Casimir inequalities for the spin-(3/2, 1) Heisenberg zigzag ladder with unequal legs

Each cell n ∈ ℤ has spins aₙ and bₙ of lengths 3/2 and 1 (ħ = 1), and

H = Σₙ [2 (aₙ·bₙ + bₙ·aₙ₊₁) + 4 aₙ·aₙ₊₁ + bₙ·bₙ₊₁].

Bound the ground-state energy per cell, e, in exact rationals by adding angular momenta.

Bounds and percentage ranges are rounded outwards (lower ends down, upper ends up), but a fraction's decimal after ≈ is rounded to the nearest. The gap and percentages come from the printed bounds.

Averaged over n, let x = ⟨aₙ·bₙ + bₙ·aₙ₊₁⟩/2, y = ⟨aₙ·aₙ₊₁⟩ and z = ⟨bₙ·bₙ₊₁⟩, so that e = 4x + 4y + z. A block here is two groups of spins, with one coupling inside each and one between them. The pairs in a group of total length A add up to [A(A + 1) − Σs(s + 1)]/2, and groups of lengths A ≥ B have a scalar product in [−B(A + 1), AB]. A block's lowest level, averaged over its images under the lattice's symmetries, is a linear inequality on the means, and a linear program combines these.

Single bonds give x ≥ −5/2, y ≥ −15/4 and z ≥ −2, so e ≥ −10 − 15 − 2 = −27.

Blocks of three spins:
- With a₁ + a₂ of length 0, 1, 2 or 3, b₁·(a₁ + a₂) + 2 a₁·a₂ is at least 0 − 15/2 = −15/2, −2 − 11/2 = −15/2, −3 − 3/2 = −9/2 or −4 + 9/2 = 1/2, so x + y ≥ −15/4 (the last optimum had −25/4).
- With b₁ + b₂ of length 0, 1 or 2, 2 a₂·(b₁ + b₂) + 5 b₁·b₂ is at least 0 − 10 = −10, −5 − 5 = −10 or −9 + 5 = −4, so 4x + 5z ≥ −10 (was −20).
- a₂·(a₁ + a₃) ≥ −3/2×(3 + 1), so y ≥ −3 (was −15/4).
Then e = (16/5)(x + y) + (1/5)(4x + 5z) + (4/5)y ≥ −12 − 2 − 12/5 = −82/5 = −16.4. An optimal point is x = −3/4, y = −3, z = −7/5.

Blocks of four spins:
- With b₁ + a₂ of length ½, 3/2 or 5/2, 5 (a₁ + b₂)·(b₁ + a₂) + 7 b₁·a₂ is at least −35/4 − 35/2 = −105/4, −105/4 − 7 = −133/4 or −175/4 + 21/2 = −133/4, so 17x + 5y + 5z ≥ −133/4 (was −139/4).
Then e = (3/5)(x + y) + (1/5)(17x + 5y + 5z) + (12/5)y ≥ −9/4 − 133/20 − 36/5 = −161/10 = −16.1. An optimal point is x = −3/4, y = −3, z = −11/10. Such blocks of five or six gain nothing in x, y and z alone.

Bring in the uncoupled p = ⟨aₙ·bₙ₊₁ + bₙ·aₙ₊₂⟩/2 and q = ⟨aₙ·aₙ₊₂⟩, which must cancel in the end:
- With a₁ + b₁ + b₂ + a₃ of length 0, 1, 2, 3, 4 or 5, 8 a₂·(a₁ + b₁ + b₂ + a₃) + 3 (a₁·b₁ + a₁·b₂ + a₁·a₃ + b₁·b₂ + b₁·a₃ + b₂·a₃) is at least −69/4, −137/4, −177/4, −189/4, −189/4 or −177/4, so 22x + 16y + 3z + 6p + 3q ≥ −189/4.
- With b₁ + b₂ of length 0, 1 or 2, −2 a₁·(b₁ + b₂) + 3 b₁·b₂ is at least 0 − 6 = −6, −3 − 3 = −6 or −6 + 3 = −3, so −2x + 3z − 2p ≥ −6.
- With a₁ + b₁ of length ½, 3/2 or 5/2, −5 a₃·(a₁ + b₁) + 3 a₁·b₁ is at least −15/4 − 15/2 = −45/4, −45/4 − 3 = −57/4 or −75/4 + 9/2 = −57/4, so 3x − 5p − 5q ≥ −57/4.
- With a₁ + a₃ of length 0, 1, 2 or 3, 2 a₂·(a₁ + a₃) + a₁·a₃ is at least 0 − 15/4 = −15/4, −5 − 11/4 = −31/4, −9 − 3/4 = −39/4 or −12 + 9/4 = −39/4, so 4y + q ≥ −39/4.
- b₂·(b₁ + b₃) ≥ −1×(2 + 1), so z ≥ −3/2.
Then e = (1/6)(22x + 16y + 3z + 6p + 3q) + (1/12)(−2x + 3z − 2p) + (1/6)(3x − 5p − 5q) + (1/3)(4y + q) + (1/4)z ≥ −63/8 − 1/2 − 19/8 − 13/4 − 3/8 = −115/8 = −14.375. An optimal point is x = −41/96, y = −67/24, z = −3/2, p = 113/96, q = 17/12.

All two-group blocks of up to six among seven consecutive spins (ordered a₁, b₁, a₂, …), with 9 unknowns, give e ≥ −1734/121 ≈ −14.3306 from 6 inequalities, a separate certificate that is not printed. The uncoupled p and q were picked with hindsight, by trying subsets of the means in this program's certificate.

From above, take products of blocks in which two groups at full length are coupled to their least total spin. The projection theorem gives the moments, and a bond between blocks has their product. Periods of 1, 2, 3 and 4 cells were searched.
- Single spins, repeated every two cells: point a₁, b₂ up and b₁, a₂ down. Then x = (−2×3/2 + 2×3/2)/4 = 0, y = −9/4 and z = −1, so e ≤ −10.
- Pairs: nothing lower was found.
- Up to four spins, repeated every four cells: couple a₁ + b₁ + a₃ (spin 4) with a₂ to total spin 5/2, pointing up, so that, for example, ⟨b₁·a₂⟩ = −15/8, ⟨a₁·a₂⟩ = −45/16, ⟨bᶻ₁⟩ = 25/28, ⟨aᶻ₁⟩ = 75/56 and ⟨aᶻ₂⟩ = −15/14; couple b₂ + a₄ + b₄ (spin 7/2) with b₃ to total spin 5/2, pointing down, so that, for example, ⟨b₃·a₄⟩ = −27/14, ⟨b₂·b₃⟩ = −9/7, ⟨aᶻ₄⟩ = −135/98, ⟨bᶻ₂⟩ = −45/49 and ⟨bᶻ₃⟩ = 5/7. Then x = (2×3/2 + 675/686 + 375/392 − 15/8 − 2×3375/2744 − 27/14)/8 = −1815/10976, y = (−2×45/16 − 2×10125/5488)/4 = −3195/1372 and z = (−2×1125/1372 − 2×9/7)/4 = −2889/2744, so e ≤ −3783/343 ≈ −11.0292.

Numerically, locally translation-invariant density matrices on 7 spins certify e ≥ −13.863 (2 s for the best cluster tried), and a matrix-product state of bond dimension 32 certifies e ≤ −13.104 (3 s). The gap between the rational bounds −1734/121 (from all two-group blocks) and −3783/343 is 3.30, about 25% of |e| ≈ 13.104. By the numerical bounds, the rational lower bound's own error is 14 to 38% of that gap.

The matrix-product state has x = −0.260, y = −2.699, z = −1.269, p = 0.484 and q = 1.608 (uncertified). Its excess over −115/8, which includes its own error, is the sum of each inequality's slack times its multiplier:

inequality | slack | multiplier | product
22x + 16y + 3z + 6p + 3q ≥ −189/4 | 2.267 | 1/6 | 0.378
−2x + 3z − 2p ≥ −6 | 1.745 | 1/12 | 0.145
3x − 5p − 5q ≥ −57/4 | 3.010 | 1/6 | 0.502
4y + q ≥ −39/4 | 0.562 | 1/3 | 0.187
z ≥ −3/2 | 0.231 | 1/4 | 0.058

These products, from the rounded means, add up to 1.270.

With coupling J on the z bonds, e = 4x + 4y + Jz. Leaving out the uncoupled pairs, the inequalities above give:

J | optimal x, y, z | e ≥
0 to 20/17 | −3/4, −3, −11/10 | −15 − (11/10)J
20/17 to 5 | −33/52, −3, −97/65 | −189/13 − (97/65)J
5 to 16 | −5/8, −3, −3/2 | −29/2 − (3/2)J